A particle in a convex quadrilateral

The vertices are A(0, 0), B(8, 6), C(2, 6) and D(0, 5). Bound the lowest eigenvalue λ of the continuum −∇² with hard walls.

Bounds are rounded outwards (lower ones down, upper ones up), and mean energies are rounded up. Gaps and errors come from the printed bounds.

Each side has a linear function d that vanishes on it, and a point's distance from it is d/|∇d|.

side | function | length | value at (2, 4) | length/distance
AB | d₁ = 4y − 3x | 10 | 10 | 5
BC | d₂ = 6 − y | 6 | 2 | 3
CD | d₃ = x + 10 − 2y | √5 | 4 | 5/4
DA | d₄ = x | 5 | 2 | 5/2

The area is S = 23, the perimeter P = 23.236, and the last column adds up to Q = 11.750. As d₁ + 2d₃ + d₄ = 20, the inradius is R ≤ 20/(5 + 2√5 + 1) ≤ 1.910. With j = 2.4048255… the first zero of J₀, the classical inequalities for convex regions give:

name | inequality | bound
Hersch | λ ≥ (π/2R)² | 0.6763
Makai | λ ≥ (πP/4S)² | 0.6295
Faber–Krahn | λ ≥ πj²/S | 0.7899
Pólya–Szegő | λ ≤ j²Q/2S | 1.478
Pólya | λ ≤ (πP/2S)² | 2.519

Next, |∇ψ|² = (1/2)(∂xψ − ∂yψ)² + (1/2)(∂xψ + ∂yψ)². The longest chords in these directions are (20/7)×(1, −1) (between D and (20/7, 15/7)) and 6×(1, 1) (between A and (6, 6)). On a chord t×v, the squared derivative along v costs at least π²/t², so λ ≥ π²(49/800 + 1/72) ≥ 0.7415.

Barta's bound is the infimum of −∇²φ/φ for a positive φ. With φ = d₁ d₂ d₄ that ratio is

8/(d₁d₂) + 6/(d₁d₄).

Exact Bernstein coefficients on 13 triangles show it to be at least 0.679. At (1.7, 4.3), where d = (12.1, 1.7, 3.1, 1.7), it is 0.6806. This bound is below Faber–Krahn's.

Crouzeix–Raviart elements prove λ₂ ≥ 2.03, so Temple's bound is mean − variance/(2.03 − mean). The trial states are d₁d₂d₃d₄ times a polynomial. The mean energy and variance below belong to the polynomial that is best for Temple, and Rayleigh's upper bound has its own.

degree | terms | mean | variance | Temple | Rayleigh | gap/Rayleigh | time
0 | 1 | 1.636 | 3.25 | no bound | 1.636 | – | 4 ms
1 | 3 | 1.257 | 0.647 | 0.420 | 1.232 | 66% | 5 ms
2 | 6 | 1.185 | 0.367 | 0.750 | 1.138 | 34% | 6 ms
4 | 15 | 1.182 | 0.258 | 0.877 | 1.105 | 21% | 10 ms
6 | 28 | 1.363 | 0.267 | 0.962 | 1.101 | 13% | 20 ms
8 | 45 | 1.436 | 0.262 | 0.994 | 1.0990 | 9.6% | 30 ms

Lehmann–Goerisch with 541 quintic finite-element functions gives 1.097714 ≤ λ ≤ 1.097716. Measured from the latter, Temple's error at degree 8 is about 81 times Rayleigh's. At C, with 153.4°, ψ grows as r^1.17, but these polynomials as r².